Handy–Bessis bounds for the well x⁶ − 0.1x³ − 0.25x

A particle on the whole line has H = p² + V, with V = x⁶ − 0.1x³ − 0.25x and ħ = 2m = 1. Bound the lowest level, E₀.

Bounds, including derived ones, are rounded outwards (lower ones down, upper ones up). Widths come from the printed numbers.

The lowest state has no node, so μₜ = ∫xᵗψ dx are the moments of a positive measure. For a test function h, (H − E)h = R with
  R = −h″ + (x⁶ − 0.1x³ − 0.25x − E)h.
At E = E₀, ∫Rψ dx = 0. Taking h = xᵗ gives
  μₜ₊₆ − 0.1μₜ₊₃ − 0.25μₜ₊₁ − Eμₜ − t(t − 1)μₜ₋₂ = 0
With μ₀ = 1, in terms of E, μ₁, μ₂, μ₃, μ₄ and μ₅,
  μ₆ = E + 0.25μ₁ + 0.1μ₃
  μ₇ = Eμ₁ + 0.25μ₂ + 0.1μ₄
  μ₈ = 2 + Eμ₂ + 0.25μ₃ + 0.1μ₅
  μ₉ = 0.1E + 6.025μ₁ + 0.01μ₃ + Eμ₃ + 0.25μ₄

Their Hankel matrix must be positive. For instance,
  μ₄μ₆ − μ₅² = Eμ₄ + 0.25μ₁μ₄ + 0.1μ₃μ₄ − μ₅² ≥ 0
Where that fails, some h has R > 0, which the integral above forbids at E₀. At E = 0.8,
  h = x⁴ − 0.6x³ − 7x² + 2x + 13.7
  h″ = 12x² − 3.6x − 14
  R = x¹⁰ − 0.6x⁹ − 7x⁸ + 1.9x⁷ + 13.76x⁶ + 0.45x⁵ − 0.85x⁴ + 0.86x³ − 6.9x² − 1.425x + 3.04
R is positive, with minimum 0.20 at x ≈ 0.691. As h > 0 too, the local energy E + R/h exceeds E, and E₀ > 0.8 (Barta).
At E = 1.5,
  h = x⁶ − 14x⁴ + 67x² − 92
  h″ = 30x⁴ − 168x² + 134
  R = x¹² − 14x¹⁰ − 0.1x⁹ + 67x⁸ + 1.15x⁷ − 93.5x⁶ − 3.2x⁵ − 9x⁴ − 7.55x³ + 67.5x² + 23x + 4
R is positive, with minimum 2.1 at x ≈ −0.167. Here h changes sign at x ≈ ±1.51. Kept only where h < 0, so that hR < 0, the test function is a trial state of energy below E, so E₀ < 1.5.
The table has the best bounds found as more moments are used, each with an exactly checked h. Diagonalization guides the search for E. The interval's width is relative to the first excitation energy, E₁ − E₀ ≈ 3.20.

moments up to | matrix size | E₀ | width | seconds
x⁶ | 4 | ≥ −0.2 | — | 0.02
x⁸ | 5 | ≥ −0.2 | — | 0.02
x¹⁰ | 6 | ≥ 0.87 | — | 0.02
x¹² | 7 | [0.99, 1.38] | 0.12 | 0.03
x¹⁴ | 8 | [0.99, 1.174] | 0.058 | 0.04
x¹⁶ | 9 | [1.094, 1.172] | 0.024 | 0.06
x²⁰ | 11 | [1.119, 1.1370] | 0.0056 | 0.08
x²⁴ | 13 | [1.1338, 1.1363] | 7.8×10⁻⁴ | 0.1
x²⁸ | 15 | [1.13436, 1.13463] | 8.4×10⁻⁵ | 0.1
x³² | 17 | [1.134482, 1.134524] | 1.3×10⁻⁵ | 0.2
x⁴⁰ | 21 | [1.13451548, 1.13451625] | 2.4×10⁻⁷ | 0.4

Any positive factor may multiply both the measure and the test function, which changes the recursion. With moments up to x¹², and factors scaled to the diagonalized state's size:

factor | E₀ | width
exp(−0.3x²) | [1.07, 1.47] | 0.13
exp(−x²) | [0.93, 1.19] | 0.081
exp(−2x²) | [1.092, 1.47] | 0.12
exp(−0.2x⁴) | [0.90, 1.23] | 0.10
exp(−0.5x⁴) | ≤ 1.42 | —
exp(−1.3x⁴) | ≤ 1.8 | —

With the factor exp(−x²),
  R = −h″ + 4xh′ + (x⁶ − 0.1x³ − 4x² − 0.25x + 2 − E)h
  μₜ₊₆ − 0.1μₜ₊₃ − 4μₜ₊₂ − 0.25μₜ₊₁ + [2(2t + 1) − E]μₜ − t(t − 1)μₜ₋₂ = 0
At E = 1.1,
  h = x⁸ − 6x⁶ − x⁵ + x⁴ + 3x³ + 23x² + 5.8x + 52.4
  h′ = 8x⁷ − 36x⁵ − 5x⁴ + 4x³ + 9x² + 46x + 5.8
  h″ = 56x⁶ − 180x⁴ − 20x³ + 12x² + 18x + 46
  R = x¹⁴ − 6x¹² − 1.1x¹¹ − 3x¹⁰ + 3.35x⁹ + 80x⁸ + 11.2x⁷ − 157.05x⁶ − 35.45x⁵ + 103.57x⁴ + 24.51x³ − 18.35x² − 2.68x + 1.16
R is positive, with minimum 0.0097 at x ≈ 0.291. Also h > 0, so E₀ > 1.1.
At E = 1.2,
  h = x⁶ + 0.2x⁵ + 0.6x⁴ − 0.6x³ − 5.5x² − 1.4x − 13.5
  h′ = 6x⁵ + x⁴ + 2.4x³ − 1.8x² − 11x − 1.4
  h″ = 30x⁴ + 4x³ + 7.2x² − 3.6x − 11
  R = x¹² + 0.2x¹¹ + 0.6x¹⁰ − 0.7x⁹ − 9.52x⁸ − 2.51x⁷ + 8.91x⁶ + 6.96x⁵ + 2.37x⁴ − 3.355x³ − 1.25x² + 0.255x + 0.2
R is positive, with minimum 0.030 at x ≈ 0.456. Here h changes sign at x ≈ −1.67 and 1.73, so E₀ < 1.2.

moments up to | E₀ with this factor | width | seconds
x⁶ | ≥ −1.5 | — | 0.01
x⁸ | [0.86, 2.5] | 0.51 | 0.02
x¹⁰ | [0.92, 1.36] | 0.14 | 0.02
x¹² | [0.93, 1.19] | 0.081 | 0.02
x¹⁴ | [1.106, 1.19] | 0.026 | 0.03
x¹⁶ | [1.126, 1.161] | 0.011 | 0.04
x²⁰ | [1.1317, 1.1358] | 0.0013 | 0.06
x²⁴ | [1.13436, 1.13476] | 1.3×10⁻⁴ | 0.08
x²⁸ | [1.134497, 1.134539] | 1.3×10⁻⁵ | 0.1
x³² | [1.1345112, 1.1345172] | 1.9×10⁻⁶ | 0.2
x⁴⁰ | [1.13451587, 1.13451598] | 3.4×10⁻⁸ | 0.4

E₀ is concave in the coefficient of x³ in V, with slope ⟨x³⟩. The same method gives E₀ ≥ 1.132984 at −0.13 and E₀ ≥ 1.1359343 at −0.07. The chords to E₀ ≤ 1.13451598 at −0.1 put ⟨x³⟩ in [0.0472, 0.0511], and diagonalization gives 0.0492.

Perturbation theory about the oscillator 4x², whose lowest state is exp(−x²), multiplies that state by 1 + h₁ + h₂ + …, with
  h₁ = (144x + 735x² + 16x³ − 150x⁴ − 80x⁶)/1920
  h₂ = (962640x + 3056193x² + 1135680x³ + 3217347x⁴ − 323232x⁵ − 1037708x⁶ − 217920x⁷ − 186900x⁸ − 17920x⁹ + 248640x¹⁰ + 44800x¹²)/51609600
Its partial sums, of the terms as rounded, compare with the best bounds on E₀ as follows.

order | energy term | sum | (sum − nearer bound)/(E₁ − E₀)
0 and 1 | 79/64 ≈ 1.2344 | 1.2344 | 0.031
2 | ≈ −0.1184 | 1.1160 | −0.0058
3 | ≈ 0.1576 | 1.2736 | 0.043
4 | ≈ −1.1142 | 0.1594 | −0.30
5 | ≈ 11.0841 | 11.2435 | 3.2
6 | ≈ −155.8953 | −144.6518 | −46

Let E* be the lowest level for V = x⁶ − 0.1x³ − 0.125x. With test functions exp(−x²) h,
  R = −h″ + 4xh′ + (x⁶ − 0.1x³ − 4x² − 0.125x + 2 − E)h
  μₜ₊₆ − 0.1μₜ₊₃ − 4μₜ₊₂ − 0.125μₜ₊₁ + [2(2t + 1) − E]μₜ − t(t − 1)μₜ₋₂ = 0
  μ₆ = −2 + E + 0.125μ₁ + 4μ₂ + 0.1μ₃
  μ₇ = −6μ₁ + Eμ₁ + 0.125μ₂ + 4μ₃ + 0.1μ₄
  μ₈ = 2 − 10μ₂ + Eμ₂ + 0.125μ₃ + 4μ₄ + 0.1μ₅
At E = 0.8,
  h = x² + 1.7
  h′ = 2x
  h″ = 2
  R = x⁸ + 1.7x⁶ − 0.1x⁵ − 4x⁴ − 0.295x³ + 2.4x² − 0.2125x + 0.04
R is positive, with minimum 0.035 at x ≈ 0.0449. Also h > 0, so E* > 0.8.
At E = 1.22,
  h = x⁶ + x⁴ − 0.3x³ − 6.5x² − 0.9x − 16
  h′ = 6x⁵ + 4x³ − 0.9x² − 13x − 0.9
  h″ = 30x⁴ + 12x² − 1.8x − 13
  R = x¹² + x¹⁰ − 0.4x⁹ − 10.5x⁸ − 1.125x⁷ + 4.81x⁶ + 1.725x⁵ + 12.9075x⁴ + 2.1785x³ − 4.9575x² − 0.502x + 0.52
R is positive, with minimum 0.023 at x ≈ 0.390. Here h changes sign at x ≈ −1.69 and 1.76, so E* < 1.22.
Moments up to x⁴⁰ put E* in [1.14084464, 1.14084474], and E* − E₀ in [0.00632866, 0.00632887].